Testing the harmonic approximation for a well with an algebraic tail in three dimensions

(a) A particle in three dimensions has H = −∇² + V with V = −12/(1 + r²)^(3/2) (ħ²/2m = 1). E₀ is its lowest energy. Let C be the estimate of E₀ from the harmonic approximation at the minimum of V. Prove or refute the claim E₀ ≥ C.
(b) As in (a), with V = −20/(1 + r²)^(3/2).
(c) As in (a), with V = −36/(1 + r²)^(3/2).

Bounds are rounded outwards (lower ones down, upper ones up), and in the proof C is rounded towards E₀. Gaps and percentages come from the rounded numbers as printed.

(a) The ground state has no node, so work among radial states. Here ∇²ψ = ψ″ + 2ψ′/r, with weight r². Put y = 1/√(1 + r²) ∈ (0, 1], so that y′ = −ry³, r² = 1/y² − 1 and V = −12y³.

V is least at r = 0, where V ≈ −12 + 18r², a 3-dimensional oscillator. So C = −12 + 3√18 = 9√2 − 12 > 0.72.

Take ψ = φ = y⁴, so that ψ′/φ = −4ry². Averaging over the normalized φ², ⟨yⁿ⁺²⟩/⟨yⁿ⟩ = (n + 5)/(n + 8) and ⟨y⟩ = 256/(105π) (a ratio of beta functions), so ⟨y²⟩ = 5/8, ⟨y³⟩ = 512/(315π) and ⟨y⁴⟩ = 7/16. Then
  kinetic = ⟨16y² − 16y⁴⟩ = 10 − 7 = 3
  potential = ⟨−12y³⟩ = −2048/(105π)
and E₀ ≤ 3 − 2048/(105π) < −3.20. That is less than C, so the claim is false.

A valid lower bound. For real W(r), integrating ‖ψ′ + Wψ‖² by parts gives H = A†A + U, with A = d/dr + W and U = V + div W − W², where div W = W′ + 2W/r. As A†A ≥ 0, E₀ ≥ inf U, and a number lies under U if the difference can be written with no negative term. With W = ary², U = (a − a²)y² − 12y³ + (a² + 2a)y⁴, and inf U is largest near a = 3.21. For W = 3ry²,
  div W = 3y² + 6y⁴ and W² = 9y² − 9y⁴
  U = −6y² − 12y³ + 15y⁴
  U + 63/16 = 63/16 − 6y² − 12y³ + 15y⁴ = (y − 5/6)²(21/4 + 13y + 15y²) + (7/24 − 5y/18) ≥ 0
so E₀ ≥ −63/16 > −3.94.

So −3.94 ≤ E₀ ≤ −3.20, a gap of 22% of the binding energy. Numerically (uncertified) E₀ ≈ −3.297. On the same scale the lower bound misses it by 20%, and the upper by 2.9%. C ≈ 0.728 lies above the numerical E₀ by 122% of that scale.

(b) Put y = 1/√(1 + r²) ∈ (0, 1], so that y′ = −ry³, r² = 1/y² − 1 and V = −20y³.

V is least at r = 0, where V ≈ −20 + 30r², a 3-dimensional oscillator. So C = −20 + 3√30 > −3.57.

Take ψ = φ = y^(9/2), so that ψ′/φ = −9ry²/2. Averaging over the normalized φ², ⟨yⁿ⁺²⟩/⟨yⁿ⟩ = (n + 6)/(n + 9) and ⟨y⟩ = 525π/2048 (a ratio of beta functions), so ⟨y²⟩ = 2/3, ⟨y³⟩ = 735π/4096 and ⟨y⁴⟩ = 16/33. Then
  kinetic = ⟨81y²/4 − 81y⁴/4⟩ = 27/2 − 108/11 = 81/22
  potential = ⟨−20y³⟩ = −3675π/1024
and E₀ ≤ 81/22 − 3675π/1024 < −7.59. That is less than C, so the claim is false.

A valid lower bound. With W = ary², U = (a − a²)y² − 20y³ + (a² + 2a)y⁴, and inf U is largest near a = 4.38. For W = 9ry²/2,
  div W = 9y²/2 + 9y⁴ and W² = 81y²/4 − 81y⁴/4
  U = −63y²/4 − 20y³ + 117y⁴/4
  U + 101/12 = 101/12 − 63y²/4 − 20y³ + 117y⁴/4 = (y − 5/6)²(521/48 + 115y/4 + 117y²/4) + (y − 15/16)² + 1/6912 ≥ 0
so E₀ ≥ −101/12 > −8.42.

So −8.42 ≤ E₀ ≤ −7.59, a gap of 11% of the binding energy. Numerically (uncertified) E₀ ≈ −7.735. On the same scale the lower bound misses it by 8.9%, and the upper by 1.9%. C ≈ −3.568 lies above the numerical E₀ by 54% of that scale.

(c) Put y = 1/√(1 + r²) ∈ (0, 1], so that y′ = −ry³, r² = 1/y² − 1 and V = −36y³.

V is least at r = 0, where V ≈ −36 + 54r², a 3-dimensional oscillator. So C = −36 + 3√54 = 9√6 − 36 > −13.96.

Take ψ = φ = y⁶, so that ψ′/φ = −6ry². Averaging over the normalized φ², ⟨yⁿ⁺²⟩/⟨yⁿ⟩ = (n + 9)/(n + 12) and ⟨y⟩ = 65536/(24255π) (a ratio of beta functions), so ⟨y²⟩ = 3/4, ⟨y³⟩ = 131072/(63063π) and ⟨y⁴⟩ = 33/56. Then
  kinetic = ⟨36y² − 36y⁴⟩ = 27 − 297/14 = 81/14
  potential = ⟨−36y³⟩ = −524288/(7007π)
and E₀ ≤ 81/14 − 524288/(7007π) < −18.03. That is less than C, so the claim is false.

A valid lower bound. With W = ary², U = (a − a²)y² − 36y³ + (a² + 2a)y⁴, and inf U is largest near a = 6.19. For W = 6ry²,
  div W = 6y² + 12y⁴ and W² = 36y² − 36y⁴
  U = −30y² − 36y³ + 48y⁴
  U + 115/6 = 115/6 − 30y² − 36y³ + 48y⁴ = y(y − 11/12)²(52 + 48y) + 25(y − 7/8)² + 5/192 + y/18 ≥ 0
so E₀ ≥ −115/6 > −19.17.

So −19.17 ≤ E₀ ≤ −18.03, a gap of 6.4% of the zero-point energy (17.8). Numerically (uncertified) E₀ ≈ −18.248. On the same scale the lower bound misses it by 5.2%, and the upper by 1.2%. C ≈ −13.955 lies above the numerical E₀ by 24% of that scale.